Ground-state bootstrap of a Kerr oscillator with one- and three-photon driving

A bosonic mode a has, with no cut-off on the number of quanta,
  H = a†²a² + a†a − 0.25(a† + a) − 0.5(a†³ + a³).
Bound its lowest eigenvalue E₀ on both sides.

Bounds, including derived ones, are rounded outwards (lower ones down, upper ones up). Widths and growth factors come from the printed numbers, and keep two significant digits.

Means are taken in a ground state, averaged over complex conjugation, so they are real. The equation of motion is
  [a, H] = 2a†a² − 1.5a†² + a − 0.25
For y(m, n) = ⟨a†ᵐaⁿ⟩, stationarity is the recursion
  2(m − n) y(m + 1, n + 1) + 1.5n y(m + 2, n − 1) − 1.5m y(m − 1, n + 2) + (m − n)(m + n) y(m, n) + 1.5n(n − 1) y(m + 1, n − 2) + 0.25n y(m, n − 1) − 0.25m y(m − 1, n) − 1.5m(m − 1) y(m − 2, n + 1) + 0.5n(n − 2)(n − 1) y(m, n − 3) − 0.5m(m − 2)(m − 1) y(m − 3, n) = 0
Some of its first cases, as ⟨[O, H]⟩ = 0, are
  O = a: 2⟨a†a²⟩ − 1.5⟨a²⟩ + ⟨a⟩ − 0.25 = 0
  O = a²: 4⟨a†a³⟩ − 3⟨a†a²⟩ + 4⟨a²⟩ − 3.5⟨a⟩ = 0
  O = a†a²: 2⟨a†²a³⟩ + 1.5⟨a⁴⟩ − 3⟨a†a³⟩ + 3⟨a†a²⟩ − 2.75⟨a²⟩ − 0.5⟨a†a⟩ = 0
  O = a³: 6⟨a†a⁴⟩ − 4.5⟨a†²a²⟩ + 9⟨a³⟩ − 0.75⟨a²⟩ − 9⟨a†a⟩ − 3 = 0
No operator lowers the ground energy, so ⟨O†[H, O]⟩ ≥ 0:
  O = a: −2⟨a†²a²⟩ + 1.5⟨a³⟩ − ⟨a†a⟩ + 0.25⟨a⟩ ≥ 0
  O = a†: 2⟨a†²a²⟩ − 1.5⟨a³⟩ + 5⟨a†a⟩ − 0.25⟨a⟩ + 1 ≥ 0
  O = a†a: 4.5⟨a³⟩ + 0.25⟨a⟩ ≥ 0
  O = a²: −4⟨a†³a³⟩ + 3⟨a†a⁴⟩ − 4⟨a†²a²⟩ + 3⟨a³⟩ + 0.5⟨a†a²⟩ ≥ 0
  O = a†²: 4⟨a†³a³⟩ − 3⟨a†a⁴⟩ + 28⟨a†²a²⟩ − 9⟨a³⟩ − 0.5⟨a†a²⟩ + 40⟨a†a⟩ − ⟨a⟩ + 8 ≥ 0

For a short certificate, H equals −0.28 + v†Gv, where the positive pivots of G's Gaussian elimination show that it is a sum of squares:
  v = (a², a†², a, a†, 1), G = [0.982, 0, 0.004, −0.383, −0.0623; 0, 0.018, −0.117, −0.004, 0.0389; 0.004, −0.117, 0.777, 0.0234, −0.258; −0.383, −0.004, 0.0234, 0.151, 0.016; −0.0623, 0.0389, −0.258, 0.016, 0.093], pivots ≈ 0.98, 0.018, 0.016, 6.7×10⁻⁴, 0.0035
So E₀ ≥ −0.28.

By themselves, squares O†O with O above degree 2 add nothing, since their leading terms can't cancel. They count in the rows that impose both ⟨O†O⟩ ≥ 0 and ⟨O†[H, O]⟩ ≥ 0. The table has the least and greatest ⟨H⟩ that the constraints allow, for all O up to a degree, from exactly checked semidefinite duals. The width between them is relative to 0.187, the best upper bound's gain over the best coherent state, whose energy is about −0.080.

constraints | free moments | lower | upper | width | seconds
squares only | 8 | −0.2705 | none | — | 0.01
both, degree 2 | 8 | −0.2705 | −0.182 | 0.47 | 0.03
both, degree 3 | 11 | −0.26814 | −0.206 | 0.33 | 0.05
both, degree 4 | 14 | −0.267190667 | −0.26718998 | 3.7×10⁻⁶ | 0.09
both, degree 5 | 17 | −0.267190579 | −0.267190578 | 5.3×10⁻⁹ | 0.2

A trial state with 70 oscillator states gives E₀ ≤ −0.267190578. With constraints left out at degree 4, each bound's distance from the opposite end of the best interval, [−0.267190579, −0.267190578], grows by the factor in brackets:

restriction | lower | upper
O above degree 2 only annihilates | −0.2703 (×35000) | −0.197 (×1.2×10⁵)
O above degree 2 has at most one creation operator | −0.267205 (×160) | −0.26668 (×850)
⟨O†[H, O]⟩ ≥ 0 only to degree 3, stationarity kept | −0.26719071 (×1.5) | −0.26718964 (×1.6)
⟨O†O⟩ only to degree 3 | −0.26756 (×4200) | −0.2631 (×6800)

With ⟨H⟩ at most the trial state's energy, the constraints bound other means, beside uncertified values.

mean of | certified at degree 4 | an optimum with squares only
a†a | [0.17423, 0.17424] | 0.17
a†²a² | [0.18434, 0.18435] | 0.19
a† + a | [0.67166, 0.67168] | 0.67
a†² + a² | [0.38789, 0.38790] | 0.39

The best coherent state, rounded to a = 0.3, gives E₀ ≤ −0.078. On the Fock states |0⟩, |1⟩, |2⟩, |3⟩, |4⟩,
  H = [0, −0.25, 0, −0.5√6, 0; −0.25, 1, −0.25√2, 0, −√6; 0, −0.25√2, 4, −0.25√3, 0; −0.5√6, 0, −0.25√3, 9, −0.5; 0, −√6, 0, −0.5, 16],
and the vector (1, 0.31, 0.04, 0.14, 0.05) gives E₀ ≤ −0.246. The ratio ⟨a†²a²⟩/⟨a†a⟩² is in [6.0718, 6.0730], so the quanta are bunched. The variance of i(a† − a) is in [0.9605, 0.9606], below the vacuum's 1.